Three-index inequalities that P, Q and G leave violated

Example 1: hydrogen peroxide, in 6-31G

Hydrogen peroxide (H₂O₂, SMILES OO, with its heavy atoms numbered from the left). Its nuclei are fixed at these points, in Å:
O1 0.144 0.696 0
O2 −0.144 −0.696 0
H3 −0.739 1.085 0
H4 0.739 −1.085 0
We keep 14 electrons in 20 localized RHF/6-31G orbitals, and freeze 4 core electrons. Filled in Hartree–Fock: 1 = sp(O1), 2 = pz(O1), 3 = σ(O1–O2), 4 = σ(O1–H3), 5 = sp(O2), 6 = pz(O2), 7 = σ(O2–H4). Empty: 8 = σ*(O1–O2), 9 = σ*(O1–H3), 10 = σ*(O2–H4). Outer (empty, and beyond the valence shells): 11–14 = s, px, py, pz on O1; 15–18 = s, px, py, pz on O2; 19 = s on H3; 20 = s on H4.

H is the Hamiltonian in these orbitals, defined by its integrals rounded to doubles, and E₀ is its lowest singlet energy, in this finite basis and not the continuum. Energies are in millihartree, measured from the Hartree–Fock energy, rounded to −150.70875 hartree. Hartree–Fock means the solution that our iterations reach, which need not be the lowest. Bounds are proved, rounding errors included, and other numbers are only computed. The bounds are rounded outwards, and the windows between them come from the printed numbers. A solve can stop short of its optimum, usually by under 0.1 millihartree, so two solves of the same program can differ slightly.

A lower bound L comes from a semidefinite program that writes H − L as a sum of squares, plus terms that vanish at this electron number and spin. The P, Q and G conditions supply the squares O†O in which O is a sum of terms a_p a_q (P), of terms a†_p a†_q (Q), or of terms a†_p a_q and a constant (G). The T2′ condition supplies (C + u)†(C + u) + (C + v)(C + v)†, whose three-body parts cancel. Here C is a sum of cubic terms a†_p a_q a_r, and u and v are sums of single annihilators. The T1 condition supplies C†C + CC† with C a sum of terms a_p a_q a_r. For a singlet, T1 and T2′ each split by the spin of C, into a doublet and a quartet part. The quartet part of T2′ has no u or v, so it is plain T2. The dual program minimizes the energy over one- and two-electron density matrices that give the vanishing terms a zero mean and no allowed square a negative one. No real state need have these relaxed density matrices. A square's mean is a quadratic form in its coefficients, so each condition says that this form's matrix has no negative eigenvalue. To write it, we normal-order the terms with respect to Hartree–Fock, and count distinct products of spin-orbital operators as orthonormal.

An upper bound comes from a trial state, for which we try two or more choices of orbitals and starting point, suggested by a rough solve with the whole T2′ doublet, and keep the most promising. Apart from the bound, we compute the state's second-order perturbation correction, from a random sample of its terms if there are too many to sum.

A selected-CI trial state of about 1 million determinants in localized orbitals gives E₀ ≤ −265.5, and second-order perturbation theory would lower its energy by 0.29. P, Q and G give E₀ ≥ −315.8, so the window between the bounds is 50.3 wide.

We show by hand that no state has the relaxed density matrices of P, Q and G. Any C that is cubic in creators and annihilators has {C†, C} = C†C + CC† ≥ 0, and this anticommutator is at most a two-electron operator. To find short C that violate it, we take the terms that weigh most in the lowest eigenvectors of the T1 and T2 matrices, up to 900 for each spin and symmetry, and run a beam search over sums of up to four of them. Here are a few, picked for both violation and variety, with their coefficients rounded to integers. Spin orbitals are written as an orbital's number and a spin, n is a†a, and means are in thousandths. Everything is real, so ⟨{B†, A}⟩ = ⟨{A†, B}⟩.

Inequality 1 is of type T1, on 2 = pz(O1), 6 = pz(O2) and 14 = outer pz(O1).
Let C = a14↑ a6↑ a2↑.
{C†, C} = 1 − n2↑ − n6↑ − n14↑ + n2↑ n6↑ + n2↑ n14↑ + n6↑ n14↑
operator | trial state | relaxed
n2↑ | 989.91 | 980.64
n6↑ | 989.91 | 980.64
n14↑ | 8.80 | 10.56
n2↑ n6↑ | 979.95 | 963.96
n2↑ n14↑ | 0.75 | 0.35
n6↑ n14↑ | 8.53 | 7.26
At the relaxed density matrices:
⟨{C†, C}⟩ = 1000 − 980.64 − 980.64 − 10.56 + 963.96 + 0.35 + 7.26 = −0.27
That is negative, where the trial state gives 0.61. Imposing T1 on this triple of orbitals, with every choice of spins, raises the lower bound by less than 0.01.

Inequality 2 is of type T1, on 2 = pz(O1), 6 = pz(O2), 7 = σ(O2–H4), 10 = σ*(O2–H4) and 18 = outer pz(O2).
Let A = a18↑ a6↑ a2↑ and B = a10↑ a7↑ a2↑.
{A†, A} = 1 − n2↑ − n6↑ − n18↑ + n2↑ n6↑ + n2↑ n18↑ + n6↑ n18↑
{B†, B} = 1 − n2↑ − n7↑ − n10↑ + n2↑ n7↑ + n2↑ n10↑ + n7↑ n10↑
{A†, B} = a†6↑ a†18↑ a10↑ a7↑
operator | trial state | relaxed
n2↑ | 989.91 | 980.64
n6↑ | 989.91 | 980.64
n18↑ | 8.80 | 10.56
n2↑ n6↑ | 979.95 | 963.96
n2↑ n18↑ | 8.53 | 7.26
n6↑ n18↑ | 0.75 | 0.35
a†6↑ a†18↑ a10↑ a7↑ | 0.23 | 0.47
n7↑ | 986.59 | 983.99
n10↑ | 12.50 | 17.32
n2↑ n7↑ | 976.65 | 968.76
n2↑ n10↑ | 12.36 | 13.13
n7↑ n10↑ | 2.13 | 3.06
At the relaxed density matrices:
⟨{A†, A}⟩ = 1000 − 980.64 − 980.64 − 10.56 + 963.96 + 7.26 + 0.35 = −0.27
⟨{B†, B}⟩ = 1000 − 980.64 − 983.99 − 17.32 + 968.76 + 13.13 + 3.06 = 3.00
⟨{A†, B}⟩ = 0.47
Take C = 4A − B. Then ⟨{C†, C}⟩ = −16·0.27 + 3.00 − 8·0.47 = −5.08.
That is negative, where the trial state gives 10.06. Imposing T1 on these triples of orbitals, with every choice of spins, raises the lower bound by less than 0.01.

Inequality 3 is of type T2, on 3 = σ(O1–O2), 7 = σ(O2–H4), 8 = σ*(O1–O2), 10 = σ*(O2–H4) and 16 = outer px(O2).
Let A = a†7↓ a10↑ a7↑, B = a†7↓ a16↑ a7↑ and D = a†3↓ a8↑ a7↑.
{A†, A} = n7↓ + n7↑ n10↑ − n7↑ n7↓ − n7↓ n10↑
{B†, B} = n7↓ + n7↑ n16↑ − n7↑ n7↓ − n7↓ n16↑
{D†, D} = n3↓ + n7↑ n8↑ − n3↓ n7↑ − n3↓ n8↑
{A†, B} = n7↑ a†10↑ a16↑ − n7↓ a†10↑ a16↑
{A†, D} = −a†10↑ a†3↓ a7↓ a8↑
{B†, D} = −a†16↑ a†3↓ a7↓ a8↑
operator | trial state | relaxed
n7↓ | 986.59 | 983.99
n7↑ n10↑ | 2.13 | 3.06
n7↑ n7↓ | 980.82 | 979.77
n7↓ n10↑ | 5.09 | 6.01
n7↑ a†10↑ a16↑ | −0.58 | −0.17
n7↓ a†10↑ a16↑ | −1.86 | −1.43
a†10↑ a†3↓ a7↓ a8↑ | 3.03 | 6.00
n7↑ n16↑ | 3.01 | 3.16
n7↓ n16↑ | 3.70 | 3.67
a†16↑ a†3↓ a7↓ a8↑ | −0.45 | −1.25
n3↓ | 967.84 | 965.37
n7↑ n8↑ | 33.59 | 41.09
n3↓ n7↑ | 956.39 | 954.07
n3↓ n8↑ | 13.86 | 21.05
At the relaxed density matrices:
⟨{A†, A}⟩ = 983.99 + 3.06 − 979.77 − 6.01 = 1.27
⟨{B†, B}⟩ = 983.99 + 3.16 − 979.77 − 3.67 = 3.71
⟨{D†, D}⟩ = 965.37 + 41.09 − 954.07 − 21.05 = 31.34
⟨{A†, B}⟩ = −0.17 + 1.43 = 1.26
⟨{A†, D}⟩ = −6.00
⟨{B†, D}⟩ = 1.25
Take C = 5A − 2B + D. Then ⟨{C†, C}⟩ = 25·1.27 + 4·3.71 + 31.34 − 20·1.26 − 10·6.00 − 4·1.25 = −12.27.
That is negative, where the trial state gives 64.05. Imposing T2′ on these triples of orbitals, with every choice of spins and any u and v, raises the lower bound by 0.02.

Inequality 4 is of type T2, on 1 = sp(O1), 4 = σ(O1–H3), 8 = σ*(O1–O2) and 9 = σ*(O1–H3).
Let A = a†8↑ a9↑ a4↑, B = a†8↓ a4↓ a9↑, D = a†8↑ a9↑ a1↑ and F = a†8↓ a1↓ a9↑.
{A†, A} = n8↑ − n4↑ n8↑ + n4↑ n9↑ − n8↑ n9↑
{B†, B} = n8↓ + n4↓ n9↑ − n8↓ n9↑ − n4↓ n8↓
{D†, D} = n8↑ − n1↑ n8↑ + n1↑ n9↑ − n8↑ n9↑
{F†, F} = n8↓ + n1↓ n9↑ − n8↓ n9↑ − n1↓ n8↓
{A†, B} = −a†4↑ a†8↓ a4↓ a8↑
{A†, D} = −n8↑ a†4↑ a1↑ + n9↑ a†4↑ a1↑
{A†, F} = −a†4↑ a†8↓ a1↓ a8↑
{B†, D} = −a†8↑ a†4↓ a8↓ a1↑
{B†, F} = n9↑ a†4↓ a1↓ − n8↓ a†4↓ a1↓
{D†, F} = −a†1↑ a†8↓ a1↓ a8↑
operator | trial state | relaxed
n8↑ | 34.96 | 46.79
n4↑ n8↑ | 33.59 | 41.09
n4↑ n9↑ | 2.13 | 3.06
n8↑ n9↑ | 0.71 | 6.90
a†4↑ a†8↓ a4↓ a8↑ | −0.27 | −1.31
n8↑ a†4↑ a1↑ | −0.19 | −1.25
n9↑ a†4↑ a1↑ | 2.56 | 2.90
a†4↑ a†8↓ a1↓ a8↑ | 0.21 | 1.29
n8↓ | 34.96 | 46.79
n4↓ n9↑ | 5.09 | 6.01
n8↓ n9↑ | 1.67 | 8.98
n4↓ n8↓ | 33.59 | 41.09
a†8↑ a†4↓ a8↓ a1↑ | 0.21 | 1.29
n9↑ a†4↓ a1↓ | 2.04 | 1.89
n8↓ a†4↓ a1↓ | −0.19 | −1.25
n1↑ n8↑ | 31.80 | 38.37
n1↑ n9↑ | 10.92 | 12.28
a†1↑ a†8↓ a1↓ a8↑ | 0.09 | −0.20
n1↓ n9↑ | 10.93 | 12.42
n1↓ n8↓ | 31.80 | 38.37
At the relaxed density matrices:
⟨{A†, A}⟩ = 46.79 − 41.09 + 3.06 − 6.90 = 1.86
⟨{B†, B}⟩ = 46.79 + 6.01 − 8.98 − 41.09 = 2.73
⟨{D†, D}⟩ = 46.79 − 38.37 + 12.28 − 6.90 = 13.80
⟨{F†, F}⟩ = 46.79 + 12.42 − 8.98 − 38.37 = 11.86
⟨{A†, B}⟩ = 1.31
⟨{A†, D}⟩ = 1.25 + 2.90 = 4.15
⟨{A†, F}⟩ = −1.29
⟨{B†, D}⟩ = −1.29
⟨{B†, F}⟩ = 1.89 + 1.25 = 3.14
⟨{D†, F}⟩ = 0.20
Take C = 3A − 2B − D + F. Then ⟨{C†, C}⟩ = 9·1.86 + 4·2.73 + 13.80 + 11.86 − 12·1.31 − 6·4.15 − 6·1.29 − 4·1.29 − 4·3.14 − 2·0.20 = −13.16.
That is negative, where the trial state gives 39.48. Imposing T2′ on these triples of orbitals, with every choice of spins and any u and v, raises the lower bound by less than 0.01.

Inequality 5 is of type T2, on 2 = pz(O1), 3 = σ(O1–O2), 4 = σ(O1–H3), 8 = σ*(O1–O2), 9 = σ*(O1–H3), 12 = outer px(O1) and 14 = outer pz(O1).
Let A = a†4↓ a9↑ a4↑, B = a†4↓ a12↑ a4↑, D = a†3↓ a8↑ a4↑ and F = a†2↓ a14↑ a4↑.
{A†, A} = n4↓ + n4↑ n9↑ − n4↑ n4↓ − n4↓ n9↑
{B†, B} = n4↓ + n4↑ n12↑ − n4↑ n4↓ − n4↓ n12↑
{D†, D} = n3↓ + n4↑ n8↑ − n3↓ n4↑ − n3↓ n8↑
{F†, F} = n2↓ + n4↑ n14↑ − n2↓ n4↑ − n2↓ n14↑
{A†, B} = n4↑ a†9↑ a12↑ − n4↓ a†9↑ a12↑
{A†, D} = −a†9↑ a†3↓ a4↓ a8↑
{A†, F} = −a†9↑ a†2↓ a4↓ a14↑
{B†, D} = −a†12↑ a†3↓ a4↓ a8↑
{B†, F} = −a†12↑ a†2↓ a4↓ a14↑
{D†, F} = −a†8↑ a†2↓ a3↓ a14↑
operator | trial state | relaxed
n4↓ | 986.59 | 983.99
n4↑ n9↑ | 2.13 | 3.06
n4↑ n4↓ | 980.82 | 979.77
n4↓ n9↑ | 5.09 | 6.01
n4↑ a†9↑ a12↑ | 0.58 | 0.17
n4↓ a†9↑ a12↑ | 1.86 | 1.43
a†9↑ a†3↓ a4↓ a8↑ | −3.03 | −6.00
a†9↑ a†2↓ a4↓ a14↑ | 1.48 | 2.48
n4↑ n12↑ | 3.01 | 3.16
n4↓ n12↑ | 3.70 | 3.67
a†12↑ a†3↓ a4↓ a8↑ | −0.45 | −1.25
a†12↑ a†2↓ a4↓ a14↑ | 0.45 | 1.10
n3↓ | 967.84 | 965.37
n4↑ n8↑ | 33.59 | 41.09
n3↓ n4↑ | 956.39 | 954.07
n3↓ n8↑ | 13.86 | 21.05
a†8↑ a†2↓ a3↓ a14↑ | 1.79 | 3.15
n2↓ | 989.91 | 980.64
n4↑ n14↑ | 7.91 | 8.72
n2↓ n4↑ | 978.02 | 968.63
n2↓ n14↑ | 5.61 | 5.50
At the relaxed density matrices:
⟨{A†, A}⟩ = 983.99 + 3.06 − 979.77 − 6.01 = 1.27
⟨{B†, B}⟩ = 983.99 + 3.16 − 979.77 − 3.67 = 3.71
⟨{D†, D}⟩ = 965.37 + 41.09 − 954.07 − 21.05 = 31.34
⟨{F†, F}⟩ = 980.64 + 8.72 − 968.63 − 5.50 = 15.23
⟨{A†, B}⟩ = 0.17 − 1.43 = −1.26
⟨{A†, D}⟩ = 6.00
⟨{A†, F}⟩ = −2.48
⟨{B†, D}⟩ = 1.25
⟨{B†, F}⟩ = −1.10
⟨{D†, F}⟩ = −3.15
Take C = 5A + 2B − D + F. Then ⟨{C†, C}⟩ = 25·1.27 + 4·3.71 + 31.34 + 15.23 − 20·1.26 − 10·6.00 − 10·2.48 − 4·1.25 − 4·1.10 + 2·3.15 = −19.94.
That is negative, where the trial state gives 65.22. Imposing T2′ on these triples of orbitals, with every choice of spins and any u and v, raises the lower bound by 0.05.

Now we try longer operators. For each condition below we find the lowest eigenvector of its whole matrix at the relaxed density matrices of P, Q and G. We rank its cubic terms by their squared coefficient times their diagonal element's height above that eigenvalue. We take the highest, with every choice of spins on the same orbitals, and impose the condition on those alone, with any u and v for T2′. The eigenvalues are those of that smaller matrix, in thousandths. A negative eigenvalue is a violation, and any above −0.05 is shown as 0.

T1 doublet:
cubic terms | lowest eigenvalue | fifth | E₀ ≥ | gain
10 | 0 | 0 | −315.8 | 0.0
39 | −1.1 | 0 | −315.8 | 0.0
147 | −4.4 | −0.7 | −315.3 | 0.5
419 | −6.1 | −3.2 | −312.9 | 2.9
2660 (all) | −6.6 | −4.9 | −300.6 | 15.2

T1 quartet:
cubic terms | lowest eigenvalue | fifth | E₀ ≥ | gain
10 | −1.8 | 0 | −315.7 | 0.1
30 | −2.2 | 0 | −315.7 | 0.1
100 | −2.5 | 0 | −315.6 | 0.2
1140 (all) | −2.8 | −2.2 | −311.9 | 3.9

T2 quartet:
cubic terms | lowest eigenvalue | fifth | E₀ ≥ | gain
10 | 0 | 0 | −315.8 | 0.0
30 | −0.8 | 0 | −315.8 | 0.0
100 | −3.5 | 0 | −315.6 | 0.2
300 | −5.0 | −1.5 | −314.4 | 1.4
1000 | −5.8 | −3.6 | −307.6 | 8.2
3800 (all) | −5.9 | −5.1 | −297.4 | 18.4

T2′ doublet:
cubic terms | lowest eigenvalue | fifth | E₀ ≥ | gain
16 | 0 | 0 | −315.8 | 0.0
46 | −7.1 | 0 | −315.5 | 0.3
160 | −12.9 | −0.7 | −314.3 | 1.5
454 | −16.9 | −4.3 | −309.0 | 6.8
1457 | −19.8 | −8.8 | −288.1 | 27.7
8000 (all) | −20.7 | −13.8 | −267.3 | 48.5

Example 2: hydrogen peroxide with its O1–O2–H4 angle at 120°, in 6-31G

The definitions and methods carry over from above, with every symbol now referring to this example.

Hydrogen peroxide (H₂O₂, SMILES OO, with its heavy atoms numbered from the left), with its O1–O2–H4 angle set to 120°. Its nuclei are fixed at these points, in Å:
O1 −0.117 0.716 0
O2 0.124 −0.684 0
H3 −1.082 0.755 0
H4 1.03 −1.017 0
We keep 14 electrons in 20 localized RHF/6-31G orbitals, and freeze 4 core electrons. Filled in Hartree–Fock: 1 = sp(O1), 2 = pz(O1), 3 = σ(O1–O2), 4 = σ(O1–H3), 5 = sp(O2), 6 = pz(O2), 7 = σ(O2–H4). Empty: 8 = σ*(O1–O2), 9 = σ*(O1–H3), 10 = σ*(O2–H4). Outer (empty, and beyond the valence shells): 11–14 = s, px, py, pz on O1; 15–18 = s, px, py, pz on O2; 19 = s on H3; 20 = s on H4.

Energies are in millihartree, measured from the Hartree–Fock energy, rounded to −150.69786 hartree.

A selected-CI trial state of about 2 million determinants in localized orbitals gives E₀ ≤ −264.9, and second-order perturbation theory would lower its energy by 0.15. P, Q and G give E₀ ≥ −315.9, so the window between the bounds is 51.0 wide.

Inequality 1 is of type T1, on 2 = pz(O1), 6 = pz(O2) and 18 = outer pz(O2).
Let C = a18↑ a6↑ a2↑.
{C†, C} = 1 − n2↑ − n6↑ − n18↑ + n2↑ n6↑ + n2↑ n18↑ + n6↑ n18↑
operator | trial state | relaxed
n2↑ | 989.72 | 979.95
n6↑ | 989.62 | 979.85
n18↑ | 8.89 | 10.68
n2↑ n6↑ | 979.48 | 962.64
n2↑ n18↑ | 8.61 | 7.30
n6↑ n18↑ | 0.76 | 0.35
At the relaxed density matrices:
⟨{C†, C}⟩ = 1000 − 979.95 − 979.85 − 10.68 + 962.64 + 7.30 + 0.35 = −0.19
That is negative, where the trial state gives 0.62. Imposing T1 on this triple of orbitals, with every choice of spins, raises the lower bound by less than 0.01.

Inequality 2 is of type T2, on 3 = σ(O1–O2), 4 = σ(O1–H3), 8 = σ*(O1–O2), 9 = σ*(O1–H3) and 12 = outer px(O1).
Let A = a†4↓ a9↑ a4↑, B = a†4↓ a12↑ a4↑ and D = a†3↓ a8↑ a4↑.
{A†, A} = n4↓ + n4↑ n9↑ − n4↑ n4↓ − n4↓ n9↑
{B†, B} = n4↓ + n4↑ n12↑ − n4↑ n4↓ − n4↓ n12↑
{D†, D} = n3↓ + n4↑ n8↑ − n3↓ n4↑ − n3↓ n8↑
{A†, B} = n4↑ a†9↑ a12↑ − n4↓ a†9↑ a12↑
{A†, D} = −a†9↑ a†3↓ a4↓ a8↑
{B†, D} = −a†12↑ a†3↓ a4↓ a8↑
operator | trial state | relaxed
n4↓ | 986.57 | 983.91
n4↑ n9↑ | 2.15 | 3.21
n4↑ n4↓ | 980.78 | 979.71
n4↓ n9↑ | 5.06 | 6.07
n4↑ a†9↑ a12↑ | 0.56 | 0.18
n4↓ a†9↑ a12↑ | 1.91 | 1.41
a†9↑ a†3↓ a4↓ a8↑ | −3.00 | −6.07
n4↑ n12↑ | 2.15 | 2.22
n4↓ n12↑ | 2.99 | 3.00
a†12↑ a†3↓ a4↓ a8↑ | −0.24 | −0.63
n3↓ | 968.14 | 965.66
n4↑ n8↑ | 33.72 | 42.50
n3↓ n4↑ | 956.63 | 954.34
n3↓ n8↑ | 14.41 | 22.96
At the relaxed density matrices:
⟨{A†, A}⟩ = 983.91 + 3.21 − 979.71 − 6.07 = 1.34
⟨{B†, B}⟩ = 983.91 + 2.22 − 979.71 − 3.00 = 3.42
⟨{D†, D}⟩ = 965.66 + 42.50 − 954.34 − 22.96 = 30.86
⟨{A†, B}⟩ = 0.18 − 1.41 = −1.23
⟨{A†, D}⟩ = 6.07
⟨{B†, D}⟩ = 0.63
Take C = 5A + 2B − D. Then ⟨{C†, C}⟩ = 25·1.34 + 4·3.42 + 30.86 − 20·1.23 − 10·6.07 − 4·0.63 = −9.78.
That is negative, where the trial state gives 64.66. Imposing T2′ on these triples of orbitals, with every choice of spins and any u and v, raises the lower bound by 0.01.

Inequality 3 is of type T1, on 3 = σ(O1–O2), 8 = σ*(O1–O2), 13 = outer py(O1), 15 = outer s(O2) and 17 = outer py(O2).
Let A = a17↑ a8↑ a3↑, B = a13↑ a8↑ a3↑ and D = a15↑ a8↑ a3↑.
{A†, A} = 1 − n3↑ − n8↑ − n17↑ + n3↑ n8↑ + n3↑ n17↑ + n8↑ n17↑
{B†, B} = 1 − n3↑ − n8↑ − n13↑ + n3↑ n8↑ + n3↑ n13↑ + n8↑ n13↑
{D†, D} = 1 − n3↑ − n8↑ − n15↑ + n3↑ n8↑ + n3↑ n15↑ + n8↑ n15↑
{A†, B} = −a†17↑ a13↑ + n3↑ a†17↑ a13↑ + n8↑ a†17↑ a13↑
{A†, D} = −a†17↑ a15↑ + n3↑ a†17↑ a15↑ + n8↑ a†17↑ a15↑
{B†, D} = −a†13↑ a15↑ + n3↑ a†13↑ a15↑ + n8↑ a†13↑ a15↑
operator | trial state | relaxed
n3↑ | 968.14 | 965.66
n8↑ | 35.11 | 48.34
n17↑ | 3.08 | 4.42
n3↑ n8↑ | 8.44 | 16.14
n3↑ n17↑ | 1.37 | 1.42
n8↑ n17↑ | 0.12 | 1.62
a†17↑ a13↑ | −0.38 | −0.51
n3↑ a†17↑ a13↑ | 0.21 | 0.43
n8↑ a†17↑ a13↑ | 0.03 | −0.33
a†17↑ a15↑ | −1.14 | −1.15
n3↑ a†17↑ a15↑ | −1.33 | −1.55
n8↑ a†17↑ a15↑ | −0.10 | −0.81
n13↑ | 3.18 | 4.59
n3↑ n13↑ | 1.52 | 1.69
n8↑ n13↑ | 0.14 | 1.67
a†13↑ a15↑ | −0.50 | −0.71
n3↑ a†13↑ a15↑ | −0.17 | −0.16
n8↑ a†13↑ a15↑ | 0.00 | −0.15
n15↑ | 3.34 | 4.77
n3↑ n15↑ | 2.86 | 3.24
n8↑ n15↑ | 0.23 | 1.63
At the relaxed density matrices:
⟨{A†, A}⟩ = 1000 − 965.66 − 48.34 − 4.42 + 16.14 + 1.42 + 1.62 = 0.76
⟨{B†, B}⟩ = 1000 − 965.66 − 48.34 − 4.59 + 16.14 + 1.69 + 1.67 = 0.91
⟨{D†, D}⟩ = 1000 − 965.66 − 48.34 − 4.77 + 16.14 + 3.24 + 1.63 = 2.24
⟨{A†, B}⟩ = 0.51 + 0.43 − 0.33 = 0.61
⟨{A†, D}⟩ = 1.15 − 1.55 − 0.81 = −1.21
⟨{B†, D}⟩ = 0.71 − 0.16 − 0.15 = 0.40
Take C = 2A − B + D. Then ⟨{C†, C}⟩ = 4·0.76 + 0.91 + 2.24 − 4·0.61 − 4·1.21 − 2·0.40 = −1.89.
That is negative, where the trial state gives 18.71. Imposing T1 on these triples of orbitals, with every choice of spins, raises the lower bound by less than 0.01.

Inequality 4 is of type T2, on 1 = sp(O1), 4 = σ(O1–H3), 8 = σ*(O1–O2) and 9 = σ*(O1–H3).
Let A = a†8↑ a9↑ a4↑, B = a†8↓ a4↓ a9↑, D = a†8↑ a9↑ a1↑ and F = a†8↓ a1↓ a9↑.
{A†, A} = n8↑ − n4↑ n8↑ + n4↑ n9↑ − n8↑ n9↑
{B†, B} = n8↓ + n4↓ n9↑ − n8↓ n9↑ − n4↓ n8↓
{D†, D} = n8↑ − n1↑ n8↑ + n1↑ n9↑ − n8↑ n9↑
{F†, F} = n8↓ + n1↓ n9↑ − n8↓ n9↑ − n1↓ n8↓
{A†, B} = −a†4↑ a†8↓ a4↓ a8↑
{A†, D} = −n8↑ a†4↑ a1↑ + n9↑ a†4↑ a1↑
{A†, F} = −a†4↑ a†8↓ a1↓ a8↑
{B†, D} = −a†8↑ a†4↓ a8↓ a1↑
{B†, F} = n9↑ a†4↓ a1↓ − n8↓ a†4↓ a1↓
{D†, F} = −a†1↑ a†8↓ a1↓ a8↑
operator | trial state | relaxed
n8↑ | 35.11 | 48.34
n4↑ n8↑ | 33.72 | 42.50
n4↑ n9↑ | 2.15 | 3.21
n8↑ n9↑ | 0.70 | 6.78
a†4↑ a†8↓ a4↓ a8↑ | −0.26 | −1.24
n8↑ a†4↑ a1↑ | −0.11 | −1.11
n9↑ a†4↑ a1↑ | 2.55 | 2.91
a†4↑ a†8↓ a1↓ a8↑ | 0.20 | 1.33
n8↓ | 35.11 | 48.34
n4↓ n9↑ | 5.06 | 6.07
n8↓ n9↑ | 1.68 | 9.06
n4↓ n8↓ | 33.72 | 42.50
a†8↑ a†4↓ a8↓ a1↑ | 0.20 | 1.33
n9↑ a†4↓ a1↓ | 2.05 | 1.90
n8↓ a†4↓ a1↓ | −0.11 | −1.11
n1↑ n8↑ | 31.79 | 39.64
n1↑ n9↑ | 10.87 | 12.43
a†1↑ a†8↓ a1↓ a8↑ | 0.09 | −0.10
n1↓ n9↑ | 10.87 | 12.57
n1↓ n8↓ | 31.79 | 39.64
At the relaxed density matrices:
⟨{A†, A}⟩ = 48.34 − 42.50 + 3.21 − 6.78 = 2.27
⟨{B†, B}⟩ = 48.34 + 6.07 − 9.06 − 42.50 = 2.85
⟨{D†, D}⟩ = 48.34 − 39.64 + 12.43 − 6.78 = 14.35
⟨{F†, F}⟩ = 48.34 + 12.57 − 9.06 − 39.64 = 12.21
⟨{A†, B}⟩ = 1.24
⟨{A†, D}⟩ = 1.11 + 2.91 = 4.02
⟨{A†, F}⟩ = −1.33
⟨{B†, D}⟩ = −1.33
⟨{B†, F}⟩ = 1.90 + 1.11 = 3.01
⟨{D†, F}⟩ = 0.10
Take C = 3A − 2B − D + F. Then ⟨{C†, C}⟩ = 9·2.27 + 4·2.85 + 14.35 + 12.21 − 12·1.24 − 6·4.02 − 6·1.33 − 4·1.33 − 4·3.01 − 2·0.10 = −6.15.
That is negative, where the trial state gives 41.10. Imposing T2′ on these triples of orbitals, with every choice of spins and any u and v, raises the lower bound by less than 0.01.

Now we try longer operators.

T1 quartet:
cubic terms | lowest eigenvalue | fifth | E₀ ≥ | gain
10 | −1.0 | 0 | −315.8 | 0.1
30 | −1.8 | 0 | −315.7 | 0.2
100 | −2.4 | 0 | −315.5 | 0.4
300 | −2.8 | −1.5 | −314.3 | 1.6
1140 (all) | −2.9 | −2.3 | −311.8 | 4.1

T2 quartet:
cubic terms | lowest eigenvalue | fifth | E₀ ≥ | gain
10 | −0.9 | 0 | −315.8 | 0.1
30 | −2.6 | 0 | −315.5 | 0.4
100 | −4.2 | −0.1 | −314.8 | 1.1
300 | −5.3 | −2.4 | −313.1 | 2.8
1000 | −6.0 | −3.8 | −308.2 | 7.7
3800 (all) | −6.1 | −5.3 | −297.2 | 18.7

T2′ doublet:
cubic terms | lowest eigenvalue | fifth | E₀ ≥ | gain
16 | 0 | 0 | −315.9 | 0.0
46 | −5.6 | 0 | −315.7 | 0.2
158 | −12.0 | −0.9 | −314.6 | 1.3
455 | −16.6 | −4.2 | −309.9 | 6.0
1456 | −19.7 | −8.9 | −286.4 | 29.5
8000 (all) | −20.6 | −14.0 | −266.6 | 49.3

Example 3: methyl hydroperoxide with its O2–O3 bond stretched to 2.40 Å, in 6-31G

The definitions and methods carry over from above, with every symbol now referring to this example.

Methyl hydroperoxide (CH₄O₂, SMILES COO, with its heavy atoms numbered from the left), with its O2–O3 bond stretched from 1.43 to 2.40 Å. Its nuclei are fixed at these points, in Å:
C 0.014 1.413 0
O2 0.775 0.237 0
O3 −0.714 −1.645 0
H4 −0.613 1.48 −0.894
H5 −0.613 1.48 0.894
H6 0.755 2.21 0
H7 −0.099 −2.389 0
We keep 20 electrons in 32 localized RHF/6-31G orbitals, and freeze 6 core electrons. Filled in Hartree–Fock: 1 = σ(C–O2), 2 = σ(C–H4), 3 = σ(C–H5), 4 = σ(C–H6), 5 = sp(O2), 6 = pz(O2), 7 = σ(O2–O3), 8 = sp(O3), 9 = pz(O3), 10 = σ(O3–H7). Empty: 11 = σ*(C–O2), 12 = σ*(C–H4), 13 = σ*(C–H5), 14 = σ*(C–H6), 15 = σ*(O2–O3), 16 = σ*(O3–H7). Outer (empty, and beyond the valence shells): 17–20 = s, px, py, pz on C; 21–24 = s, px, py, pz on O2; 25–28 = s, px, py, pz on O3; 29 = s on H4; 30 = s on H5; 31 = s on H6; 32 = s on H7.

Energies are in millihartree, measured from the Hartree–Fock energy, rounded to −189.56563 hartree.

A selected-CI trial state of about 1 million determinants in localized orbitals gives E₀ ≤ −483.3, and second-order perturbation theory would lower its energy by 5.8. P, Q and G give E₀ ≥ −594.4, so the window between the bounds is 111.1 wide.

Inequality 1 is of type T1, on 6 = pz(O2), 9 = pz(O3) and 28 = outer pz(O3).
Let C = a28↑ a9↑ a6↑.
{C†, C} = 1 − n6↑ − n9↑ − n28↑ + n6↑ n9↑ + n6↑ n28↑ + n9↑ n28↑
operator | trial state | relaxed
n6↑ | 989.3 | 846.3
n9↑ | 991.0 | 885.1
n28↑ | 8.4 | 10.1
n6↑ n9↑ | 980.4 | 732.5
n6↑ n28↑ | 8.3 | 4.4
n9↑ n28↑ | 0.6 | 0.4
At the relaxed density matrices:
⟨{C†, C}⟩ = 1000 − 846.3 − 885.1 − 10.1 + 732.5 + 4.4 + 0.4 = −4.2
That is negative, where the trial state gives 0.6. Imposing T1 on this triple of orbitals, with every choice of spins, raises the lower bound by 0.02.

Inequality 2 is of type T2, on 2 = σ(C–H4), 6 = pz(O2), 12 = σ*(C–H4) and 15 = σ*(O2–O3).
Let A = a†15↓ a12↑ a2↑ and B = a†15↓ a12↑ a6↑.
{A†, A} = n15↓ + n2↑ n12↑ − n2↑ n15↓ − n12↑ n15↓
{B†, B} = n15↓ + n6↑ n12↑ − n6↑ n15↓ − n12↑ n15↓
{A†, B} = n12↑ a†2↑ a6↑ − n15↓ a†2↑ a6↑
operator | trial state | relaxed
n15↓ | 303.44 | 459.50
n2↑ n12↑ | 2.52 | 3.36
n2↑ n15↓ | 298.78 | 447.91
n12↑ n15↓ | 4.12 | 16.22
n12↑ a†2↑ a6↑ | −0.64 | −1.78
n15↓ a†2↑ a6↑ | −0.46 | −14.46
n6↑ n12↑ | 11.06 | 9.81
n6↑ n15↓ | 299.64 | 361.83
At the relaxed density matrices:
⟨{A†, A}⟩ = 459.50 + 3.36 − 447.91 − 16.22 = −1.27
⟨{B†, B}⟩ = 459.50 + 9.81 − 361.83 − 16.22 = 91.26
⟨{A†, B}⟩ = −1.78 + 14.46 = 12.68
Take C = 5A − B. Then ⟨{C†, C}⟩ = −25·1.27 + 91.26 − 10·12.68 = −67.29.
That is negative, where the trial state gives 89.04. Imposing T2′ on these triples of orbitals, with every choice of spins and any u and v, raises the lower bound by 0.01.

Inequality 3 is of type T1, on 4 = σ(C–H6), 7 = σ(O2–O3), 14 = σ*(C–H6) and 15 = σ*(O2–O3).
Let A = a15↑ a14↑ a4↑ and B = a14↑ a7↑ a4↑.
{A†, A} = 1 − n4↑ − n14↑ − n15↑ + n4↑ n14↑ + n4↑ n15↑ + n14↑ n15↑
{B†, B} = 1 − n4↑ − n7↑ − n14↑ + n4↑ n7↑ + n4↑ n14↑ + n7↑ n14↑
{A†, B} = a†15↑ a7↑ − n4↑ a†15↑ a7↑ − n14↑ a†15↑ a7↑
operator | trial state | relaxed
n4↑ | 983.4 | 976.2
n14↑ | 14.3 | 24.6
n15↑ | 303.4 | 459.5
n4↑ n14↑ | 5.3 | 8.4
n4↑ n15↑ | 296.0 | 441.2
n14↑ n15↑ | 3.1 | 7.0
a†15↑ a7↑ | 17.5 | 15.9
n4↑ a†15↑ a7↑ | 17.3 | 13.1
n14↑ a†15↑ a7↑ | 0.2 | −1.3
n7↑ | 696.9 | 777.6
n4↑ n7↑ | 684.2 | 759.5
n7↑ n14↑ | 7.3 | 15.9
At the relaxed density matrices:
⟨{A†, A}⟩ = 1000 − 976.2 − 24.6 − 459.5 + 8.4 + 441.2 + 7.0 = −3.7
⟨{B†, B}⟩ = 1000 − 976.2 − 777.6 − 24.6 + 759.5 + 8.4 + 15.9 = 5.4
⟨{A†, B}⟩ = 15.9 − 13.1 + 1.3 = 4.1
Take C = 2A − B. Then ⟨{C†, C}⟩ = −4·3.7 + 5.4 − 4·4.1 = −25.8.
That is negative, where the trial state gives 15.4. Imposing T1 on these triples of orbitals, with every choice of spins, raises the lower bound by 0.08.

Inequality 4 is of type T1, on 4 = σ(C–H6), 14 = σ*(C–H6) and 15 = σ*(O2–O3).
Let A = a15↑ a4↑ a14↓ and B = a14↑ a4↑ a15↓.
{A†, A} = 1 − n4↑ − n15↑ − n14↓ + n4↑ n15↑ + n4↑ n14↓ + n14↓ n15↑
{B†, B} = 1 − n4↑ − n14↑ − n15↓ + n4↑ n14↑ + n4↑ n15↓ + n14↑ n15↓
{A†, B} = a†15↑ a†14↓ a15↓ a14↑
operator | trial state | relaxed
n4↑ | 983.39 | 976.19
n15↑ | 303.44 | 459.50
n14↓ | 14.34 | 24.65
n4↑ n15↑ | 296.04 | 441.20
n4↑ n14↓ | 6.60 | 9.78
n14↓ n15↑ | 6.82 | 16.53
a†15↑ a†14↓ a15↓ a14↑ | 3.73 | 9.53
n14↑ | 14.34 | 24.65
n15↓ | 303.44 | 459.50
n4↑ n14↑ | 5.25 | 8.43
n4↑ n15↓ | 297.43 | 444.71
n14↑ n15↓ | 6.82 | 16.53
At the relaxed density matrices:
⟨{A†, A}⟩ = 1000 − 976.19 − 459.50 − 24.65 + 441.20 + 9.78 + 16.53 = 7.17
⟨{B†, B}⟩ = 1000 − 976.19 − 24.65 − 459.50 + 8.43 + 444.71 + 16.53 = 9.33
⟨{A†, B}⟩ = 9.53
Take C = A − B. Then ⟨{C†, C}⟩ = 7.17 + 9.33 − 2·9.53 = −2.56.
That is negative, where the trial state gives 9.16. Imposing T1 on these triples of orbitals, with every choice of spins, raises the lower bound by 0.02.

Inequality 5 is of type T2, on 2 = σ(C–H4), 3 = σ(C–H5), 6 = pz(O2), 13 = σ*(C–H5) and 15 = σ*(O2–O3).
Let A = a†15↓ a13↑ a3↑, B = a†15↓ a13↑ a2↑ and D = a†15↓ a13↑ a6↑.
{A†, A} = n15↓ + n3↑ n13↑ − n3↑ n15↓ − n13↑ n15↓
{B†, B} = n15↓ + n2↑ n13↑ − n2↑ n15↓ − n13↑ n15↓
{D†, D} = n15↓ + n6↑ n13↑ − n6↑ n15↓ − n13↑ n15↓
{A†, B} = n13↑ a†3↑ a2↑ − n15↓ a†3↑ a2↑
{A†, D} = n13↑ a†3↑ a6↑ − n15↓ a†3↑ a6↑
{B†, D} = n13↑ a†2↑ a6↑ − n15↓ a†2↑ a6↑
operator | trial state | relaxed
n15↓ | 303.44 | 459.50
n3↑ n13↑ | 2.52 | 3.36
n3↑ n15↓ | 298.78 | 447.91
n13↑ n15↓ | 4.12 | 16.22
n13↑ a†3↑ a2↑ | 0.75 | 1.20
n15↓ a†3↑ a2↑ | −0.03 | −0.63
n13↑ a†3↑ a6↑ | 0.64 | 1.78
n15↓ a†3↑ a6↑ | 0.46 | 14.46
n2↑ n13↑ | 11.18 | 13.18
n2↑ n15↓ | 298.78 | 447.91
n13↑ a†2↑ a6↑ | −0.17 | −1.76
n15↓ a†2↑ a6↑ | −0.46 | −14.46
n6↑ n13↑ | 11.06 | 9.81
n6↑ n15↓ | 299.64 | 361.83
At the relaxed density matrices:
⟨{A†, A}⟩ = 459.50 + 3.36 − 447.91 − 16.22 = −1.27
⟨{B†, B}⟩ = 459.50 + 13.18 − 447.91 − 16.22 = 8.55
⟨{D†, D}⟩ = 459.50 + 9.81 − 361.83 − 16.22 = 91.26
⟨{A†, B}⟩ = 1.20 + 0.63 = 1.83
⟨{A†, D}⟩ = 1.78 − 14.46 = −12.68
⟨{B†, D}⟩ = −1.76 + 14.46 = 12.70
Take C = 5A − 2B + D. Then ⟨{C†, C}⟩ = −25·1.27 + 4·8.55 + 91.26 − 20·1.83 − 10·12.68 − 4·12.70 = −120.49.
That is negative, where the trial state gives 119.16. Imposing T2′ on these triples of orbitals, with every choice of spins and any u and v, raises the lower bound by 0.02.

Inequality 6 is of type T1, on 2 = σ(C–H4), 6 = pz(O2), 12 = σ*(C–H4), 13 = σ*(C–H5) and 15 = σ*(O2–O3).
Let A = a12↑ a6↑ a2↑, B = a15↑ a12↑ a2↑ and D = a13↑ a6↑ a2↑.
{A†, A} = 1 − n2↑ − n6↑ − n12↑ + n2↑ n6↑ + n2↑ n12↑ + n6↑ n12↑
{B†, B} = 1 − n2↑ − n12↑ − n15↑ + n2↑ n12↑ + n2↑ n15↑ + n12↑ n15↑
{D†, D} = 1 − n2↑ − n6↑ − n13↑ + n2↑ n6↑ + n2↑ n13↑ + n6↑ n13↑
{A†, B} = a†6↑ a15↑ − n2↑ a†6↑ a15↑ − n12↑ a†6↑ a15↑
{A†, D} = −a†12↑ a13↑ + n2↑ a†12↑ a13↑ + n6↑ a†12↑ a13↑
{B†, D} = a†12↑ a†15↑ a13↑ a6↑
operator | trial state | relaxed
n2↑ | 985.7 | 970.7
n6↑ | 989.3 | 846.3
n12↑ | 12.0 | 20.0
n2↑ n6↑ | 975.2 | 821.2
n2↑ n12↑ | 2.5 | 3.4
n6↑ n12↑ | 11.1 | 9.8
a†6↑ a15↑ | 0.0 | 0.0
n2↑ a†6↑ a15↑ | 0.0 | 3.1
n12↑ a†6↑ a15↑ | 0.2 | 1.4
a†12↑ a13↑ | −0.4 | 0.4
n2↑ a†12↑ a13↑ | −0.3 | 0.2
n6↑ a†12↑ a13↑ | 0.3 | 3.8
n15↑ | 303.4 | 459.5
n2↑ n15↑ | 298.6 | 442.8
n12↑ n15↑ | 3.5 | 10.0
a†12↑ a†15↑ a13↑ a6↑ | −0.2 | −0.7
n13↑ | 12.0 | 20.0
n2↑ n13↑ | 11.2 | 13.2
n6↑ n13↑ | 11.1 | 9.8
At the relaxed density matrices:
⟨{A†, A}⟩ = 1000 − 970.7 − 846.3 − 20.0 + 821.2 + 3.4 + 9.8 = −2.6
⟨{B†, B}⟩ = 1000 − 970.7 − 20.0 − 459.5 + 3.4 + 442.8 + 10.0 = 6.0
⟨{D†, D}⟩ = 1000 − 970.7 − 846.3 − 20.0 + 821.2 + 13.2 + 9.8 = 7.2
⟨{A†, B}⟩ = 0.0 − 3.1 − 1.4 = −4.5
⟨{A†, D}⟩ = −0.4 + 0.2 + 3.8 = 3.6
⟨{B†, D}⟩ = −0.7
Take C = 2A + B − D. Then ⟨{C†, C}⟩ = −4·2.6 + 6.0 + 7.2 − 4·4.5 − 4·3.6 + 2·0.7 = −28.2.
That is negative, where the trial state gives 19.2. Imposing T1 on these triples of orbitals, with every choice of spins, raises the lower bound by 0.09.

Now we try longer operators.

T1 doublet:
cubic terms | lowest eigenvalue | fifth | E₀ ≥ | gain
18 | 0 | 0 | −594.4 | 0.0
40 | −2.9 | 0 | −594.4 | 0.0
132 | −6.2 | −1.7 | −594.0 | 0.4
419 | −8.8 | −4.4 | −592.7 | 1.7
1405 | −10.2 | −7.7 | −588.9 | 5.5
3937 | −10.6 | −8.7 | −584.0 | 10.4
10912 (all) | −10.6 | −9.9 | −568.8 | 25.6

T1 quartet:
cubic terms | lowest eigenvalue | fifth | E₀ ≥ | gain
10 | −9.2 | 0 | −594.1 | 0.3
30 | −9.9 | 0 | −593.8 | 0.6
100 | −10.9 | −2.5 | −593.5 | 0.9
300 | −11.4 | −3.7 | −593.2 | 1.2
1000 | −11.6 | −5.8 | −592.2 | 2.2
4960 (all) | −11.6 | −7.6 | −587.6 | 6.8

T2′ doublet:
cubic terms | lowest eigenvalue | fifth | E₀ ≥ | gain
17 | 0 | 0 | −594.4 | 0.0
49 | −5.5 | 0 | −594.4 | 0.0
151 | −16.7 | 0 | −593.4 | 1.0
444 | −27.6 | −3.5 | −590.7 | 3.7
1547 | −36.9 | −15.6 | −577.8 | 16.6
4400 | −41.3 | −22.9 | −549.2 | 45.2
32768 (all) | −43.4 | −35.8 | −494.9 | 99.5